A two-dimensional exciton near a dielectric interface

At the distance d = 3 begins a medium with 1/9 times the permittivity, so v = 1/r + 0.8/√(r² + 36). In excitonic units the relative motion in the continuum plane has H = −½∇² + V, with V = −v. Enclose E, the third level with angular momentum m = 0.

Bounds are rounded outwards (lower ones down, upper ones up), and coefficients so as to lower each tangent and raise the parabola. Gaps and percentages come from the printed numbers.

Near 0, v ≈ 1/r + 2/15, and far out v ≈ 1.8/r − 14.4/r³. Since V ≥ −1.8/r, the Coulomb level with two nodes, n = 5/2, gives E ≥ −1.8²/(2·2.5²) = −162/625. V is convex in 1/r, so it lies above its tangent at r = 5.2, −0.0576 − 1.225/r. Hence E ≥ −0.0576 − 1.225²/(2·2.5²) ≥ −0.1777. V is concave in r², so it lies below the parabola −0.1708 + 0.0002431r² that touches at r = 15. Its frequency is ω = √0.0004862, so E ≤ −0.1708 + 5ω ≤ −0.0605.

Some values, each from the unrounded v:
r | r·v | V | tangent | parabola
0.2 | 1.03 | −5.13 | −6.18 | −0.171
0.8 | 1.11 | −1.38 | −1.59 | −0.171
2 | 1.25 | −0.626 | −0.670 | −0.170
4 | 1.44 | −0.361 | −0.364 | −0.167
6 | 1.57 | −0.261 | −0.262 | −0.162
8 | 1.64 | −0.205 | −0.211 | −0.155
10 | 1.69 | −0.169 | −0.180 | −0.146
20 | 1.77 | −0.0883 | −0.119 | −0.0736
40 | 1.79 | −0.0448 | −0.0882 | 0.218

Temple's E ≥ ⟨H⟩ − variance/(ρ − ⟨H⟩) needs a floor ρ under all but three levels of m = 0. The tangent at r = 8.6, with n = 7/2, gives −0.025 − 1.442²/(2·3.5²) ≥ −0.1099. That is used as ρ.

Lehmann's and Ritz's bounds from (1 + (α − 2)r)exp(−αr), with a geometric sequence of α chosen afresh in each row. The moments (uncertified) are Ritz's, and the variance is that of the mixture with the highest Temple bound. Gaps are relative to the binding at the best upper bound.
functions | first α | ratio | ⟨r⟩ | ⟨v⟩ | variance | lower | upper | gap/binding | seconds, given the α
3 | 0.46 | 1.2 | 8.15 | 0.278 | 2.4e-5 | −0.15942 | −0.15892 | 0.0031 | 0.04
4 | 0.5 | 1.2 | 7.97 | 0.281 | 9.2e-7 | −0.159060 | −0.159043 | 1.1e-4 | 0.03
5 | 0.5 | 1.2 | 7.98 | 0.281 | 3.8e-8 | −0.15904537 | −0.15904485 | 3.3e-6 | 0.04
7 | 0.4 | 1.2 | 7.98 | 0.281 | 3.6e-9 | −0.159045053 | −0.159044994 | 3.7e-7 | 0.06

So −0.159045053 ≤ E ≤ −0.159044994. Half of the variance comes from r < 3.2 with three functions, and from r < 20 with 7. Relative to the binding energy, the earlier lower bounds fall short of the best upper one by 63% (Coulomb) and 12% (tangent).

Varying d:
d | tangent | parabola | lower | upper
1.05 | −0.2321 | −0.064 | −0.19382 | −0.19381
2.1 | −0.1984 | −0.0624 | −0.17197 | −0.17196
3 | −0.1777 | −0.0605 | −0.15905 | −0.15904
4.2 | −0.1584 | −0.0578 | −0.14635 | −0.14634
8.4 | −0.1249 | −0.0495 | −0.12144 | −0.12143